Boundary terms in a cluster bound for the extended Hubbard model on a chain with four-rings and four sites per cell at n = 1

Spin-½ electrons move on an infinite one-dimensional lattice with sites A, B, C and D in each cell. Each cell's bonds, with the far end's cell offset in brackets, are of four types:
  α: A–C, B–C
  β: C–D
  γ: A–B(1)
  δ: C–C(1)
Coordination numbers are 2 for A and B, 5 for C, and 1 for D.

  H = Σ_bonds [−t T_ij + V q_i q_j] + Σ_sites (U/2) q_i²,

with T_ij = Σ_σ (c†_iσ c_jσ + h.c.) and q_i = n_i − 1. Here t = 1, V = 2 and U = 6. There is n = 1 electron per site, and e is the ground-state energy per site.

Take the clusters I = A0 C0 B1 C1 and II = A0 B0 C0 D0, with sites numbered 1 to 4 in that order. Sites are named by position, so B1 is site B of cell 1. Which equalities between the means of equivalent operators raise their lower bound on e most, starting from equal weights?

Bounds are rounded outwards (lower ones down, upper ones up). Gaps and percentages come from the printed numbers.

Averaging a ground state over the lattice's symmetries keeps its energy and gives equivalent terms equal means. The equivalent sites are A ~ B. So if a cluster operator h has the same total coefficient, for each type of term, as one cell of H, then 4e = ⟨h⟩, which is at least the lowest level λ of h over all sectors of particle number and Sᶻ. Particle–hole symmetry makes a chemical potential unnecessary. A cluster's means refer to the lowest state of h, or to a mixture if there are several. Cluster I has the bonds α 12 34, γ 13, δ 24. Cluster II has the bonds α 13 23, β 34. Equal weights on all their symmetric copies give
  h on I = −0.5(T_12 + T_34) − (T_13 + T_24) + 1.5(q_1² + q_3²) + (q_2² + q_4²) + (q_1 q_2 + q_3 q_4) + 2(q_1 q_3 + q_2 q_4),
  h on II = −0.5(T_13 + T_23) − T_34 + 1.5(q_1² + q_2²) + q_3² + 3 q_4² + (q_1 q_3 + q_2 q_3) + 2 q_3 q_4,
and, adding the two λ, e ≥ −1.3070. The largest sector has 36 states. Some of the means that should agree are (uncertified)
  q_1² in I 0.464, q_1² in II 0.054;
  q_2² in I 0.574, q_3² in II 0.319;
  T_12 in I 0.012, T_13 in II 0.558;
  q_1 q_2 in I −0.211, q_1 q_3 in II −0.046.

Upper bounds come from trial states. Uncorrelated sites, filled at random so as to minimize just the on-site terms, have energy 0. A Hartree–Fock state in a doubled cell (local spins up to 0.45, hardly any net spin) gives e ≤ −0.5081. Matrix-product states of bond dimension 16, 40 and 100 give e ≤ −0.5850, −0.6008 and −0.6012. A gap is the distance from a lower bound to −0.6012, relative to the energy 0.6012 gained over the uncorrelated sites.

If operators F and G are equivalent in the lattice, a multiple of F − G may be added to h, and the best one forces ⟨F⟩ = ⟨G⟩. Below, operators are averaged over the permutations generated by (1 3)(2 4) in I, and by (1 2) in II. We write S_i for the spin at i, P_ij = c†_i↑ c†_i↓ c_j↓ c_j↑ + h.c. and Y_ij = Σ_σ (c†_iσ c_jσ + h.c.)(n_i,−σ − n_j,−σ)². For the five types of operator whose means disagree most, among simple ones on up to three orbitals, imposing just the most violated relation gives
  T_13 in II − T_12 in I, with mean 0.546: e ≥ −1.2547;
  Y_13 in II − Y_12 in I, with mean 0.455: e ≥ −1.2615;
  q_1² in I − q_1² in II, with mean 0.410: e ≥ −1.1780;
  q_2² in I − q_3² in II, with mean 0.255: e ≥ −1.2737;
  q_1² q_2² in I − q_1² q_3² in II, with mean 0.244: e ≥ −1.2420.
Each step below makes such trials and keeps the best, reoptimizing all coefficients. An arrow is a translation, and ~ another symmetry.
step | F | G | their sites | ⟨F⟩, ⟨G⟩ before | both after | lower bound | its rise as a share of the starting gap
1 | q_1² in I | q_1² in II | A0 → A0 | 0.464, 0.054 | 0.186 | −1.1780 | 18%
2 | T_13 in II | T_12 in I | A0 C0 → A0 C0 | 1.033, 0.031 | 0.116 | −1.0630 | 16%
3 | q_2² in I | q_3² in II | C0 → C0 | 0.495, 0.307 | 0.387 | −1.0462 | 2.4%
4 | q_1 q_2 in I | q_1 q_3 in II | A0 C0 → A0 C0 | −0.029, −0.081 | −0.043 | −1.0394 | 1.0%
5 | S_1·S_3 in II | S_1·S_2 in I | A0 C0 → A0 C0 | −0.008, −0.103 | −0.044 | −1.0341 | 0.8%
6 | P_13 in II | P_12 in I | A0 C0 → A0 C0 | 0.003, −0.0003 | 0.001 | −1.0340 | 0.01%
7 | Y_12 in I | Y_13 in II | A0 C0 → A0 C0 | 0.099, 0.092 | 0.096 | −1.0340 | 0%

Steps 5, 6 and 7 bring in operators that h did not contain. Rounded to three decimals, the final certificate adds to h
  2.889(q_1² in I − q_1² in II) + 0.943(T_13 in II − T_12 in I) + 0.983(q_2² in I − q_3² in II) + 1.076(q_1 q_2 in I − q_1 q_3 in II) + 0.427(S_1·S_3 in II − S_1·S_2 in I) + 0.214(P_13 in II − P_12 in I) + 0.075(Y_12 in I − Y_13 in II).
With 0, 1, 2, … electrons the lowest levels are about 15.95, 7.98, 1.88, −1.12, −2.563, −1.12, 1.88, 7.98, 15.95 on I; 6.05, 0.65, −1.573, −1.543, −1.573, −1.543, −1.573, 0.65, 6.05 on II. The proved minima give e ≥ [−2.5631 − 1.5730]/4 ≥ −1.0341. A separate certificate, not shown, has less rounded coefficients, and its own minima over all particle numbers give −1.0340.

Optimizing the weights of H's terms imposes 4 relations and gives −1.0394. Whole families add to that:
family | more relations | lower bound | share of that gap closed
+ S_i·S_j | 1 | −1.0341 | 1.2%
+ Y_ij | 1 | −1.0386 | 0.2%
+ the families on up to two orbitals together | 4 | −1.0340 | 1.2%
The single families' largest mismatches at the optimized weights are S_1·S_3 in II −0.008 against S_1·S_2 in I −0.103; Y_12 in I 0.157 against Y_13 in II 0.133.
The families P_ij and q_i² q_j², with two relations in all, gain next to nothing alone and have no row. The last row took <0.1 s from a warm start, and the seven chosen relations reach 100% of its gain over their starting point.

The gap 0.4328 of the best bound splits among the terms of H by the difference of their uncertified means:
term | coefficient per site | mean in the bound | in the best trial state | part of the gap
q_i² on A and B | 1.5 | 0.1520 | 0.1825 | 0.046
q_i² on C | 0.75 | 0.3851 | 0.2712 | −0.085
q_i² on D | 0.75 | 0.3796 | 0.1432 | −0.177
T_ij on α bonds | −0.5 | 0.1172 | 0.5431 | −0.213
q_i q_j on α bonds | 1 | −0.0434 | −0.0541 | −0.011
T_ij on β bonds | −0.25 | 1.9046 | 1.1833 | 0.180
q_i q_j on β bonds | 0.5 | −0.3790 | −0.1228 | 0.128
T_ij on γ bonds | −0.25 | 1.3370 | 1.2260 | 0.028
q_i q_j on γ bonds | 0.5 | −0.1420 | −0.1245 | 0.009
T_ij on δ bonds | −0.25 | 1.9006 | 0.4389 | 0.365
q_i q_j on δ bonds | 0.5 | −0.3750 | −0.0487 | 0.163

Result: −1.0340 ≤ e ≤ −0.6012, a gap of 72%. The lower bound comes from the separate certificate for step 7. The best mean-field energy found, −0.5081, is too high by 0.0931 to 0.5259.